Inner projections for two particles on a sphere, with Lorentzian repulsion

Two spin-½ fermions on the surface of a sphere in ℝ³ have H = −½(∇₁² + ∇₂²) + V, with V = 2/(1 + r²) along the chord r, for unit radius. E is the lowest level of symmetry ³P°, whose states are functions of r times z₁ − z₂.

Bounds are rounded outwards (lower ones down, upper ones up). Gaps come from the printed numbers.

Write the state as f(r) times the free state with orbital momenta 0 and 1. On f, H = 1 + K + V, and means ⟨…⟩ have the weight r³ on [0, 2]. Here Krᵏ = ¼k(k + 4) rᵏ − k(k + 2) rᵏ⁻², so Kr² = −8 + 3r² and Kr³ = −15r + (21/4)r³. Its levels are 0, 3, 8, … ⟨Krᵏ⟩ = 0 and ⟨r⟩ = 8/5 give ⟨r²⟩ = 8/3, ⟨r³⟩ = 32/7, ⟨r⁴⟩ = 8, ⟨r⁵⟩ = 128/9, ⟨r⁶⟩ = 128/5, ⟨r⁷⟩ = 512/11 and ⟨r⁸⟩ = 256/3.

Schwarz's inequality gives V ≥ |g⟩⟨g|/⟨g²/V⟩ for any g. Choosing g = (K − ε)f makes this weaker repulsion solvable: it lifts as many of K's levels above ε as the quadratic form G = ⟨fg⟩ + ⟨g²/V⟩ has negative directions. Try f = 1, with Kf = 0 and 1/V = (1 + r²)/2:
⟨(1 + r²)f²⟩ = ⟨1 + r²⟩ = 1 + 8/3 = 11/3.
So G = (11/6)ε² − ε, negative from 0 to 0.545. Hence E − 1 ≥ 0.545.

At ε = 0.584, one level must be lifted:
f = 1 + 0.16r² − 0.035r³
g = −1.864 + 0.525r + 0.38656r² − 0.16331r³
⟨fg⟩ ≈ ⟨−1.864 + 0.525r + 0.08832r² − 0.01407r³ + 0.0434746r⁴ − 0.0396592r⁵ + 0.00571585r⁶⟩ ≈ −0.922719
⟨g²/V⟩ ≈ ⟨1.73725 − 0.9786r + 1.15451r² − 0.471246r³ − 0.593759r⁴ + 0.444225r⁵ + 0.00231164r⁶ − 0.0631291r⁷ + 0.0133351r⁸⟩ ≈ 0.922444.
G ≈ −0.000275 < 0, so E − 1 ≥ 0.584. Bazley's projection on 1, 2, 4, 8 and 16 of K's eigenfunctions gives 0.545, 0.5810, 0.584337, 0.584386022 and 0.584386040.

Building f from the first n of 1, r², r³, …, with Rayleigh–Ritz in the same, encloses E − 1. Gaps are relative to V's shift of this level, about 0.584.
n | lower | upper | gap | time
2 | 0.5810 | 0.5848 | 0.65% | 10 ms
3 | 0.58427 | 0.58440 | 0.022% | 50 ms
4 | 0.5843846 | 0.5843861 | 0.00026% | 20 ms
6 | 0.58438586 | 0.58438605 | 3.3×10⁻⁵% | 20 ms
8 | 0.58438603961 | 0.58438604019 | 9.9×10⁻⁸% | 30 ms
So, with Bazley's lower bound, 1.584386040 ≤ E ≤ 1.58438604019.